Lowest energy at 2 flux quanta per cell in a rectangular lattice with plane group pm

A spinless charge in the infinite plane has H = (−i∇ − A)² + V, with

V = −0.05 C₁ + 0.05 C₂ + 0.05 C₃
C₁ = cos y
C₂ = sin y
C₃ = cos x sin y

The coordinates are the phases bᵢ·r of the cell's reciprocal basis, so ∇² = ∂x² + 0.75∂y², with energies in units of ħ²b₁²/2m. Reciprocal vectors G = (h, j) have integer entries, and |G|² = h² + 0.75j². Lengths are in units of 1/b₁. The field B = curl A is uniform, and B times the cell's area is 2π × 2. Bound the bottom E₀ of the spectrum.

Bounds are rounded outwards (lower ones down, upper ones up) unless marked ≈, and the factors exp(−X/2) and √(1 − exp(−X)) below are rounded up. Percentages come from the printed numbers.

The cell's area is 4π²/√0.75, so B ≈ 0.27566445, and without V the Landau levels are (2n + 1)B. Term by term V ≥ −(0.05×1 + 0.05×1 + 0.05×1) = −0.15, and subdividing the cell proves V ≥ v = −0.112. Hence E₀ ≥ B + v ≥ 0.1636. By the diamagnetic inequality, E₀ is also at least its value with no field, which plane waves put above −0.0037. To mix the two, let K = (−i∇ − A)² ≥ B and write H = 0.9K + (0.1K + V). The bracket is at least the bottom of −0.1∇² + V, which plane waves put above −0.0300. So E₀ ≥ 0.9B − 0.0300 ≥ 0.2180, better than either.

Let P project on the lowest Landau level. It turns a wave exp(iG·r) into exp(−X/2) times a unitary, with X = |G|²/2B. These are the waves of V and V²:

wave | G² | sum of coefficients' sizes ≤ | X | exp(−X/2) ≤
C₁ | 0.75 | 1 | 1.360 | 0.507
C₂ | 0.75 | 1 | 1.360 | 0.507
C₃ | 1.75 | 1 | 3.174 | 0.205
C₄ = cos x | 1 | 1 | 1.814 | 0.404
C₅ = cos 2y | 3 | 1 | 5.44 | 0.066
C₆ = sin 2y | 3 | 1 | 5.44 | 0.066
C₇ = cos 2x | 4 | 1 | 7.26 | 0.027
C₈ = cos x cos 2y | 4 | 1 | 7.26 | 0.027
C₉ = cos x sin 2y | 4 | 1 | 7.26 | 0.027
C₁₀ = cos 2x cos 2y | 7 | 1 | 12.7 | 0.002

So ‖PVP‖ ≤ 0.05×0.507 + 0.05×0.507 + 0.05×0.205 = 0.06095. Each wave leaks out of the level with amplitude √(1 − exp(−X)), so the squared coupling to higher levels is at most (0.05×0.863 + 0.05×0.863 + 0.05×0.979)² ≤ 0.01830. It's also at most ‖PV²P‖, and
V² = 0.003125 + 0.0025 C₄ − 0.000625 C₅ − 0.0025 C₆ + 0.000625 C₇ − 0.0025 C₈ − 0.0025 C₉ − 0.000625 C₁₀
makes that at most 0.003125 + 0.0025×0.404 + 0.000625×0.066 + 0.0025×0.066 + 0.000625×0.027 + 0.0025×0.027 + 0.0025×0.027 + 0.000625×0.002 ≤ 0.00450. The two blocks of H are at least B − 0.06095 ≥ 0.21471 and 3B + v ≥ 0.71499. The 2×2 matrix with that diagonal and squared coupling 0.0045 gives E₀ ≥ 0.2058, which is no improvement. From above, the level's Gaussian state damps each wave by exp(−X). Centred at (0, 5/3)π, where C₁ ≈ 0.500, C₂ ≈ −0.866 and C₃ ≈ −0.866, it gives E₀ ≤ 0.2564.

The unitaries for (1, 0) and (0, 1) commute up to exp(±2πi × 1/2), so they reduce to 2×2 clock and shift matrices, times phases exp(iθ₁) and exp(iθ₂). Now let P keep N levels. At each θ, Ritz's method gives an upper bound. Any E < (2N + 1)B + v is a lower one if no eigenvalue falls below it on subtracting [PV²P − (PVP)²]/[(2N + 1)B + v − E] (Schur). The best state's energy is stationary in θ, so a grid of half-spacing δ misses it by at most ½Σ|V(G)|(|h| + |j|)²δ² ≈ 0.135δ², an allowance that the lower bounds include.

N | (2N + 1)B + v | E₀ ≥ | E₀ ≤ | width/(B − E₀) | allowance for θ | time
1 | 0.71 | 0.2349 | 0.2391 | 11% | 0.00011 | 0.4 s
2 | 1.27 | 0.2371 | 0.2390 | 5.0% | 1.3×10⁻⁵ | 0.6 s
4 | 2.37 | 0.23758 | 0.23783 | 0.66% | 1.4×10⁻⁶ | 0.8 s
8 | 4.57 | 0.2376135 | 0.2376186 | 0.013% | 1.4×10⁻⁶ | 1.1 s
32 | 17.81 | 0.2376137 | 0.2376152 | 0.0039% | 1.4×10⁻⁶ | 4.5 s

So 0.2376137 ≤ E₀ ≤ 0.2376152, and the lattice lowers the energy by between 0.0380492 and 0.0380508. The lowest level's upper bound alone finds 96% of the proved 0.0380492. At other fields:

flux quanta | B | E₀ | B − E₀
0 | 0 | [−0.0037, −0.0036] | [0.0036, 0.0037]
1 | 0.13783 | [0.1153, 0.1154] | [0.0224, 0.0226]
2 | 0.27566445 | [0.2376137, 0.2376152] | [0.0380492, 0.0380508]
4 | 0.55133 | [0.4977, 0.4978] | [0.0535, 0.0537]